18 strictly correlated electrons in a harmonic dot

In the continuous plane, 18 electrons have the angle-averaged density ρ of oscillator orbitals of unit length. By radial nodes and angular momentum, the occupations are 1 in (0, 0), 2 in (0, 1), 1 in (1, 0), 2 in (0, 2), 2 in (1, 1), 2 in (0, 3), 1 in (2, 0), 2 in (1, 2), 2 in (0, 4), 2 in (2, 1) and 1 in (1, 3). Pairs at distance d repel with w = 1/√(d² + 0.25). V is the least mean repulsion of any plan, a joint distribution of the 18 positions with density ρ.

Bounds on V are rounded outwards (lower ones down, upper ones up), and percentages come from the printed numbers.

A first bound uses only ∫r²ρ = 1·1 + 2·2 + 1·3 + 2·3 + 2·4 + 2·4 + 1·5 + 2·5 + 2·5 + 2·6 + 1·6 = 73. As Σ_{i<j} d² = 18Σ|r_i|² − |Σr_i|², the mean d² of the 153 pairs is at most (2/17)·73 ≈ 8.59, and since w is falling and convex in d², V is at least 153 times w at that d²: V ≥ 51.4.

Upper bounds. The mean number N(r) within r is 1, 2, … at r = 0.557, 0.793, 0.987, 1.16, 1.31, 1.45, 1.58, 1.71, 1.84, 1.98, 2.11, 2.25, 2.39, 2.53, 2.68, 2.86, 3.11. Cut ρ into 1800 thin annuli of equal weight, deal them into 100 equally likely configurations, optimize each one's angles and rotate it at random. Placing electrons at N(r) = t, 1 + t, 2 + t, … for 0 < t < 1 gives V ≤ 67.006, the zigzag t, 2 − t, 2 + t, 4 − t, 4 + t, … gives 66.935, and annealing the deal gives 66.905 (8 s).

Lower bounds. Suppose w ≥ g = u(r) + u(r′) + Σ_{l≤L} K_l(r, r′) cos lθ at all radii and mutual angles θ, where each kernel K_l is positive semidefinite. Summed over all pairs and self-pairs, its term is a sum of squared multipole moments, which average at least those of ρ (zero for l > 0). So V ≥ 17∫ρu + ½∬ρρK₀ − ½Σ∫ρK_l(r, r). A semidefinite program finds g in 20 radial splines, and interval arithmetic checks it everywhere, lowering it slightly where needed. Gaps to the best plan are relative to its repulsion:
L | unknowns | V ≥ | gap | time | g at r = r′ = 1.8
0 | 210 | 45.580 | 32% | 5 s | 0.275
1 | 420 | 58.390 | 13% | 7 s | 0.385 + 0.163 cos θ
2 | 630 | 63.236 | 5.5% | 9 s | 0.446 + 0.249 cos θ + 0.079 cos 2θ
3 | 840 | 65.322 | 2.4% | 12 s | 0.484 + 0.309 cos θ + 0.126 cos 2θ + 0.044 cos 3θ
4 | 1050 | 66.240 | 0.99% | 16 s | 0.509 + 0.345 cos θ + 0.156 cos 2θ + 0.068 cos 3θ + 0.023 cos 4θ
6 | 1470 | 66.809 | 0.14% | 23 s | 0.536 + 0.388 cos θ + 0.191 cos 2θ + 0.097 cos 3θ + 0.046 cos 4θ + 0.020 cos 5θ + 0.006 cos 6θ
8 | 1890 | 66.870 | 0.052% | 29 s | 0.543 + 0.401 cos θ + 0.203 cos 2θ + 0.107 cos 3θ + 0.055 cos 4θ + 0.026 cos 5θ + 0.011 cos 6θ + 0.004 cos 7θ + 0.001 cos 8θ
12 | 2730 | 66.872 | 0.049% | 55 s | 0.543 + 0.401 cos θ + 0.202 cos 2θ + 0.106 cos 3θ + 0.055 cos 4θ + 0.026 cos 5θ + 0.011 cos 6θ + 0.004 cos 7θ + 0.001 cos 8θ
Terms of g under 0.0005 in size are left out.

So 66.872 ≤ V ≤ 66.905. What follows is uncertified.

The bound's derivative approximates the Kantorovich potential v = δV/δρ; a trap −v would balance the repulsion. The last three columns are averages over the best plan, for an electron at r and for the count within r:
r | N(r) | ρ | v − v(3.5) | outward force | distance to nearest neighbour | count's variance
0.25 | 0.19 | 1.0 | 5.29 | 0.39 | 0.99 | 0.2
0.43 | 0.59 | 1.0 | 5.20 | 0.64 | 1.0 | 0.2
0.89 | 2.48 | 0.92 | 4.77 | 1.3 | 1.0 | 0.6
1.2 | 4.26 | 0.85 | 4.33 | 1.6 | 1.0 | 0.3
1.5 | 6.36 | 0.80 | 3.82 | 1.8 | 1.1 | 0.3
1.7 | 7.90 | 0.72 | 3.44 | 2.0 | 1.1 | 0.5
2 | 10.17 | 0.59 | 2.81 | 2.2 | 1.2 | 0.2
2.2 | 11.65 | 0.53 | 2.37 | 2.2 | 1.3 | 0.3
2.5 | 13.80 | 0.44 | 1.73 | 2.1 | 1.3 | 0.3
2.8 | 15.67 | 0.31 | 1.14 | 1.9 | 1.5 | 0.8
3.3 | 17.47 | 0.092 | 0.288 | 1.5 | 1.7 | 0.2
3.5 | 17.76 | 0.046 | 0 | 1.4 | 1.8 | 0.2

How closely the rounded series for g follow w at r = r′ = 1.8 (rounded and not yet lowered, they can slightly exceed it):
θ | w | L = 1 | L = 2 | L = 4 | L = 12
15° | 1.457 | 0.542 | 0.755 | 1.037 | 1.213
30° | 0.946 | 0.526 | 0.701 | 0.874 | 0.926
45° | 0.682 | 0.500 | 0.622 | 0.682 | 0.682
60° | 0.535 | 0.467 | 0.531 | 0.524 | 0.535
75° | 0.445 | 0.427 | 0.442 | 0.427 | 0.445
90° | 0.385 | 0.385 | 0.367 | 0.376 | 0.386
105° | 0.345 | 0.343 | 0.313 | 0.344 | 0.345
120° | 0.317 | 0.304 | 0.282 | 0.315 | 0.316
150° | 0.285 | 0.244 | 0.270 | 0.277 | 0.284
180° | 0.275 | 0.222 | 0.276 | 0.275 | 0.275

Each program's dual is a relaxed pair distribution. In any plan 18 + 2⟨Σ_{i<j} cos lθ⟩ is a mean square, but these distributions need to keep it nonnegative only for l ≤ L:
l | L = 1 | L = 2 | L = 4 | L = 12 | plan
1 | 0.1 | 0.2 | 0.1 | 0.1 | 0.03
2 | −280 | 0.7 | 1.1 | 1.1 | 1.6
3 | 67 | −267 | 0.4 | 2.8 | 1.2
4 | 300 | 82 | 6 | 1.0 | 1.4
5 | −60 | 45 | −218 | 4 | 1.5
6 | −239 | 265 | 102 | 21 | 16